Proving the ground-state spin of a seven-site cluster with 14 bonds as the repulsion varies

The seven sites have one orbital each, and the 14 bonds are 1–2–…–7, 1–3, 1–4, 1–5, 1–7, 2–4, 2–5, 2–7 and 3–7. The Hamiltonian is H = −t Σ hᵢⱼ + Σ εᵢnᵢ + U Σ nᵢ↑nᵢ↓, where hᵢⱼ = Σσ (c†ᵢσ cⱼσ + h.c.) hops along a bond. Here t = 1, so energies are in units of t. The site energy εᵢ is 3 on site 6, and 0 elsewhere.

E(S) is the finite model's lowest energy with eight electrons and total spin S. Which spin is lowest at each point of 0.5 ≤ U ≤ 24?

Lower bounds are rounded down, intervals where the spin is proved are rounded inwards, and those that contain a crossing outwards. Percentages come from the printed intervals.

The one-electron levels are −4.182, −0.618, 0.145, 1, 1.334, 1.618 and 3.703, so eight free electrons close a shell below a gap of 0.334. Values on a grid prove nothing in between, but each E is a minimum of functions linear in U, and so is concave. It therefore lies above the chord through any two lower bounds, between their points, and below the straight line ⟨H(U)⟩ of any one trial state, whose slope is that state's number of doubly occupied sites. The lower bounds below come from verified Cholesky factorizations (the numbers of multiplets are 490 for S = 0, 588 for S = 1 and 140 for S = 2; 1.1 s in all), and the lines from the lowest state at each point, rounded upwards.

U | E(0) ≥ | line above E(0) | E(1) ≥ | line above E(1) | E(2) ≥ | line above E(2) | other spins ≥
0.5 | −6.0728 | −7.2619 + 2.3784U | −5.8989 | −6.9541 + 2.1105U | −4.5613 | −5.4965 + 1.8705U | −0.6821
1.3 | −4.2759 | −7.0436 + 2.1291U | −4.2645 | −6.8335 + 1.9763U | −3.0851 | −5.4462 + 1.8164U | 0.1179
1.5 | −3.8551 | −6.9745 + 2.0797U | −3.8725 | −6.787 + 1.9431U | −2.7236 | −5.4216 + 1.7988U | 0.3179
2 | −2.8433 | −6.7845 + 1.9707U | −2.9217 | −6.6423 + 1.8604U | −1.8367 | −5.3296 + 1.7465U | 0.8179
4 | 0.7379 | −5.7705 + 1.6272U | 0.4748 | −5.6992 + 1.5436U | 1.3634 | −4.3873 + 1.4377U | 2.8179
8 | 6.3272 | −2.7587 + 1.1358U | 5.8136 | −3.735 + 1.1936U | 6.2310 | −2.4622 + 1.0867U | 6.8179
12 | 10.7037 | −2.0778 + 1.0652U | 10.3403 | −2.724 + 1.0888U | 10.4599 | −1.9868 + 1.0373U | 10.8179
14.8 | 13.6535 | −1.7965 + 1.044U | 13.3413 | −2.3163 + 1.058U | 13.3429 | −1.8054 + 1.0236U | 13.6179
16 | 14.9024 | −1.7034 + 1.0379U | 14.6055 | −2.1837 + 1.0494U | 14.5689 | −1.7484 + 1.0199U | 14.8179
24 | 23.1073 | −1.3079 + 1.0174U | 22.8614 | −1.4183 + 1.0117U | 22.6710 | −1.5256 + 1.0082U | 22.8179

The lines above E(2) from U = 16 and 24 meet at U ≈ 19.04274, at a height of 17.6733. The nearest rival chord, under E(1), is at 17.7456 there and clears both ends too, so S = 2 on that whole interval. Between U = 1.3 and 1.5, the chord under E(1) minus the line −7.0436 + 2.1291U above E(0) goes from 0.01127 to −0.02255, which gives S = 0 from 1.3 up to 1.366. Between U = 12 and 14.8, the chord under E(2) minus the line −2.724 + 1.0888U above E(1) goes from 0.1183 to −0.04734, which gives S = 1 from 12 up to 13.999. Between U = 16 and 14.8, the chord under E(1) minus the line −1.7484 + 1.0199U above E(2) goes from 0.0355 to −0.00482, which gives S = 2 from 16 down to 14.944. The points were chosen one at a time, each near the middle of a long stretch that was still open. Using every interval's chords and the lines from its two ends, they decide this much:

point added | proved | share of the range left open
0.5 and 24 | S = 0 on (0.5, 0.65); S = 2 on (23.12, 24) | 96%
12 | S = 0 on (0.5, 0.67); S = 1 on (11.46, 13.66); S = 2 on (18.61, 24) | 67%
8 | S = 0 on (0.5, 0.71); S = 1 on (6.89, 13.66); S = 2 on (18.61, 24) | 47%
4 | S = 0 on (0.5, 0.81); S = 1 on (3.35, 13.66); S = 2 on (18.61, 24) | 32%
16 | S = 0 on (0.5, 0.81); S = 1 on (3.35, 14.29); S = 2 on (15.24, 24) | 15%
2 | S = 0 on (0.5, 0.94); S = 1 on (1.74, 14.29); S = 2 on (15.24, 24) | 7.4%
14.8 | S = 0 on (0.5, 0.94); S = 1 on (1.74, 14.82); S = 2 on (14.89, 24) | 3.7%
1.5 | S = 0 on (0.5, 1.17); S = 1 on (1.44, 14.82); S = 2 on (14.89, 24) | 1.4%
1.3 | S = 0 on (0.5, 1.366); S = 1 on (1.391, 14.822); S = 2 on (14.887, 24) | 0.38%

The singlet and the triplet cross somewhere in 1.366 ≤ U ≤ 1.391. At U = 1.3 their lines' slopes are 2.1291 and 1.9763, so raising U favours the triplet. The triplet and the quintet cross somewhere in 14.822 ≤ U ≤ 14.887. At U = 14.8 their lines' slopes are 1.058 and 1.0236, so raising U favours the quintet.